Adsorbed layer on the stuffed kagome lattice, with a hard core, V₁′, V₂, V₃, ε_A and ε_B

The infinite stuffed kagome lattice consists of the integer points (x, y), of type A where x and y are both even and B elsewhere, with metric R² = x² + xy + y². Each site has an occupation n = 0 or 1, and H = Σ V nᵢnⱼ, counting each pair once, with couplings labelled by symmetry class. No two particles may form a pair of class 1. A particle also costs ε_A on type A and ε_B on type B. The particles model adatoms on the top (A) and bridge (B) sites of a close-packed layer, ignoring any lower symmetry of the substrate.

class | R² | example | pairs per site
1 | 1 | (0,0) to (1,0), A–B | 3/2
1′ | 1 | (1,0) to (0,1), B–B | 3/2
2 | 3 | (0,0) to (1,1), A–B | 3/2
3 | 4 | (0,1) to (2,1), B–B, ends share no class-1 neighbours | 3/2

Bound the least energy per site E₀ at each coverage θ from 0 to close packing, for (V₁′, V₂, V₃, ε_A, ε_B) = (20, −2, 5, 6, 0), (20, −3, 4, 0, 10), (6, 1, 2, 0, 0), (6, 1, 1, 4, 0), (4, 1, 1, 0, 0) and (5, 3, 5, 0, 3).

With spatial averages θ = ⟨n⟩ and P = ⟨nᵢnⱼ⟩, the energy per site is E = (3/2)V₁′P₁′ + (3/2)V₂P₂ + (3/2)V₃P₃ + (1/4)ε_A θ_A + (3/4)ε_B θ_B. An inequality that holds in every state of a small cluster can be averaged over all the cluster's symmetry images. That makes it a linear constraint on these moments in any configuration, periodic or not. Below, a, b, c, … are the values on a cluster's sites, in order, and brackets give the classes of their pairs. Coexisting domains of two structures attain the chord between their points (θ, E). Kanamori's method proves a chord to be E₀ by writing E minus the chord as a sum of nonnegative terms. Overall θ = (θ_A + 3θ_B)/4.

For (20, −2, 5, 6, 0), E = (3/2)θ_A + 30P₁′ − 3P₂ + (15/2)P₃. A search of periodic cells suggests these structures, with moments (θ_A, θ_B, P₁′, P₂, P₃):
I: the empty lattice; (0, 0, 0, 0, 0); θ = 0, E = 0
II: particles only where x − y ≡ 0 mod 3 (12-site √3×√3 cell); (1/3, 1/3, 0, 1/3, 0); θ = 1/3, E = −1/2
III: particles only at (0,0), (1,1), (2,1), (1,2), (3,2), (2,3), (3,3), with periods (4,0), (0,4) (16-site 2×2 cell); (1/4, 1/2, 1/4, 1/4, 0); θ = 7/16, E = 57/8
IV: particles only at (1,0), (0,1), (2,1), (3,1), (1,2), (1,3), with periods (2,2), (−2,4) (12-site √3×√3 cell); (0, 2/3, 1/3, 0, 1/3); θ = 1/2, E = 25/2
V: vacancies on type A and particles on type B; (0, 1, 1, 0, 1); θ = 3/4, E = 75/2

On the pair a (0,0), b (1,1) [types AB; in class 2], L₁ = ⟨b(1−a)⟩ = θ_B − P₂ ≥ 0.
On the sites of L₁, L₂ = ⟨a(1−b)⟩ = θ_A − P₂ ≥ 0.
Chord I–II is exact, as E + (3/2)θ = (9/8)L₁ + (15/8)L₂ + 30P₁′ + (15/2)P₃ ≥ 0.
On the equilateral triangle a (0,0), b (1,0), c (0,1) [types ABB; ab, ac excluded; bc in class 1′], the integer N = a+b+c has ⟨N⟩ = θ_A + 2θ_B and ⟨N²⟩ = θ_A + 2θ_B + 2P₁′, so (N−1)(N−2) ≥ 0 gives L₃ = 1 − θ_A − 2θ_B + P₁′ ≥ 0.
On (0,1), (1,1), (2,1) [types BBB; ab, bc in 1′; ac in 3], (a+b+c−1)(a+b+c−2) ≥ 0 gives L₄ = 1 − 3θ_B + 2P₁′ + P₃ ≥ 0.
Chord II–III is exact, as E − ((366/5)θ − 249/10) = 3L₂ + (99/5)L₃ + (51/10)L₄ + (12/5)P₃ ≥ 0.
On (0,1), (2,1) [types BB; in class 3], L₅ = ⟨(1−a)(1−b)⟩ = 1 − 2θ_B + P₃ ≥ 0.
Chord III–IV is exact, as E − (86θ − 61/2) = 3L₂ + 23L₃ + (7/2)L₄ + 4L₅ ≥ 0.
Chord IV–V is exact, as E − (100θ − 75/2) = 3L₂ + 30L₃ + (15/2)L₅ + (7/2)θ_A ≥ 0.
Also 3/4 − θ = (1/4)L₃ + (1/4)(1 − θ_B) + (1/4)(1 − P₁′), so V is close-packed.

So at chemical potential μ the ground state has θ = 1/3 for −3/2 < μ < 366/5, θ = 7/16 for 366/5 < μ < 86 and θ = 1/2 for 86 < μ < 100. A linear program at fixed θ also bounds E₀, starting from the range that the one-site moments leave each term alone (Fréchet's inequalities). The table gives its bound at the θ of II, III, IV and V as larger clusters are admitted, and the worst gap there, relative to |E| = 75/2 of V.

θ | 1/3 | 7/16 | 1/2 | 3/4 | gap
each term alone (Fréchet) | −1/2 | −21/32 | −3/4 | 12 | 68%
plus L on ≤ 3 sites | −1/2 | 57/8 | 25/2 | 75/2 | 0

For (20, −3, 4, 0, 10), E = (15/2)θ_B + 30P₁′ − (9/2)P₂ + 6P₃. The candidates are:
I: θ = 0, E = 0
VI: particles on type A and vacancies on type B; (1, 0, 0, 0, 0); θ = 1/4, E = 0
II: θ = 1/3, E = 1
III: θ = 7/16, E = 81/8
V: θ = 3/4, E = 87/2

Chord I–VI is exact, as E = (9/2)L₁ + 3θ_B + 30P₁′ + 6P₃ ≥ 0.
Chord VI–II is exact, as E − (12θ − 3) = (9/2)L₁ + 3L₃ + 27P₁′ + 6P₃ ≥ 0.
Chord II–III is exact, as E − ((438/5)θ − 141/5) = (9/2)L₂ + (132/5)L₃ + (9/5)L₄ + (21/5)P₃ ≥ 0.
On (0,0), (1,0), (1,1) [types ABB; ab excluded; bc in 1′; ac in 2], (a+b−c)(a+b−c−1) ≥ 0 gives L₆ = θ_B − P₁′ − P₂ ≥ 0.
Chord III–V is exact, as E − ((534/5)θ − 183/5) = (39/10)L₂ + (153/5)L₃ + 6L₅ + (3/5)L₆ ≥ 0.
So θ = 1/4 for 0 < μ < 12, θ = 1/3 for 12 < μ < 438/5 and θ = 7/16 for 438/5 < μ < 534/5.

For (6, 1, 2, 0, 0), E = 9P₁′ + (3/2)P₂ + 3P₃. The candidates are:
I: θ = 0, E = 0
VI: θ = 1/4, E = 0
II: θ = 1/3, E = 1/2
III: θ = 7/16, E = 21/8
IV: θ = 1/2, E = 4
V: θ = 3/4, E = 12

Chord I–VI is exact, as E = 9P₁′ + (3/2)P₂ + 3P₃ ≥ 0.
On a (2,−1), b (0,0), c (1,0), d (0,1) [types BABB; bc, bd excluded; ac, cd in 1′; ab in 2; ad in 3], N = a+b+c+d has ⟨N⟩ = θ_A + 3θ_B and ⟨N²⟩ = θ_A + 3θ_B + 4P₁′ + 2P₂ + 2P₃, so (N−1)(N−2) ≥ 0 gives L₇ = 1 − θ_A − 3θ_B + 2P₁′ + P₂ + P₃ ≥ 0.
Chord VI–II is exact, as E − (6θ − 3/2) = (3/2)L₇ + 6P₁′ + (3/2)P₃ ≥ 0.
Chord II–III is exact, as E − ((102/5)θ − 63/10) = (18/5)L₃ + (6/5)L₄ + (3/2)L₇ + (3/10)P₃ ≥ 0.
Chord III–IV is exact, as E − (22θ − 7) = 4L₃ + L₄ + (1/2)L₅ + (3/2)L₇ ≥ 0.
Chord IV–V is exact, as E − (32θ − 12) = 9L₃ + 3L₅ + θ_A + (3/2)P₂ ≥ 0.
So θ = 1/4 for 0 < μ < 6, θ = 1/3 for 6 < μ < 102/5, θ = 7/16 for 102/5 < μ < 22 and θ = 1/2 for 22 < μ < 32.

For (6, 1, 1, 4, 0), E = θ_A + 9P₁′ + (3/2)P₂ + (3/2)P₃. The candidates are:
I: θ = 0, E = 0
VII: particles only at (0,1), (3,1), (1,2), with periods (2,2), (−2,4) (12-site √3×√3 cell); (0, 1/3, 0, 0, 0); θ = 1/4, E = 0
II: θ = 1/3, E = 5/6
IV: θ = 1/2, E = 7/2
V: θ = 3/4, E = 21/2

Chord I–VII is exact, as E = θ_A + 9P₁′ + (3/2)P₂ + (3/2)P₃ ≥ 0.
On the rhombus a (0,0), b (1,0), c (0,1), d (1,1) [types ABBB; ab, ac excluded; bc, bd, cd in 1′; ad in 2], N = a+b+c+d has ⟨N⟩ = θ_A + 3θ_B and ⟨N²⟩ = θ_A + 3θ_B + 6P₁′ + 2P₂, so (N−1)(N−2) ≥ 0 gives L₈ = 1 − θ_A − 3θ_B + 3P₁′ + P₂ ≥ 0.
Chord VII–II is exact, as E − (10θ − 5/2) = L₄ + (1/2)L₇ + L₈ + 3P₁′ ≥ 0.
Chord II–IV is exact, as E − (16θ − 9/2) = (3/2)L₃ + (3/2)L₄ + (3/2)L₈ ≥ 0.
Chord IV–V is exact, as E − (28θ − 21/2) = 9L₃ + (3/2)L₅ + 3θ_A + (3/2)P₂ ≥ 0.
So θ = 1/4 for 0 < μ < 10, θ = 1/3 for 10 < μ < 16 and θ = 1/2 for 16 < μ < 28.

For (4, 1, 1, 0, 0), E = 6P₁′ + (3/2)P₂ + (3/2)P₃. The candidates are:
I: θ = 0, E = 0
VI: θ = 1/4, E = 0
II: θ = 1/3, E = 1/2
IV: θ = 1/2, E = 5/2
V: θ = 3/4, E = 15/2

Chord I–VI is exact, as E = 6P₁′ + (3/2)P₂ + (3/2)P₃ ≥ 0.
Chord VI–II is exact, as E − (6θ − 3/2) = (3/2)L₇ + 3P₁′ ≥ 0.
Chord II–IV is exact, as E − (12θ − 7/2) = (3/2)L₃ + (1/2)L₄ + L₇ + (1/2)L₈ ≥ 0.
Chord IV–V is exact, as E − (20θ − 15/2) = 6L₃ + (3/2)L₅ + θ_A + (3/2)P₂ ≥ 0.
So θ = 1/4 for 0 < μ < 6, θ = 1/3 for 6 < μ < 12 and θ = 1/2 for 12 < μ < 20.

For (5, 3, 5, 0, 3), E = (9/4)θ_B + (15/2)P₁′ + (9/2)P₂ + (15/2)P₃. The candidates are:
I: θ = 0, E = 0
VI: θ = 1/4, E = 0
III: θ = 7/16, E = 33/8
IV: θ = 1/2, E = 13/2
V: θ = 3/4, E = 69/4

Chord I–VI is exact, as E = (9/4)θ_B + (15/2)P₁′ + (9/2)P₂ + (15/2)P₃ ≥ 0.
On (0,0), (−2,1), (0,1) [types ABB; ac excluded; ab in 2; bc in 3], (a+b+c−1)(a+b+c−2) ≥ 0 gives L₉ = 1 − θ_A − 2θ_B + P₂ + P₃ ≥ 0.
Chord VI–III is exact, as E − (22θ − 11/2) = L₃ + (13/4)L₇ + (5/4)L₉ + 3P₃ ≥ 0.
Chord III–IV is exact, as E − (38θ − 25/2) = 5L₃ + (5/4)L₄ + (7/4)L₅ + (9/2)L₉ ≥ 0.
Chord IV–V is exact, as E − (43θ − 15) = (15/2)L₃ + (17/4)L₅ + (13/4)L₉ + (5/4)P₂ ≥ 0.
So θ = 1/4 for 0 < μ < 22, θ = 7/16 for 22 < μ < 38 and θ = 1/2 for 38 < μ < 43.

The searches whose results were kept took 0.01 s, with candidate clusters and inequalities already listed.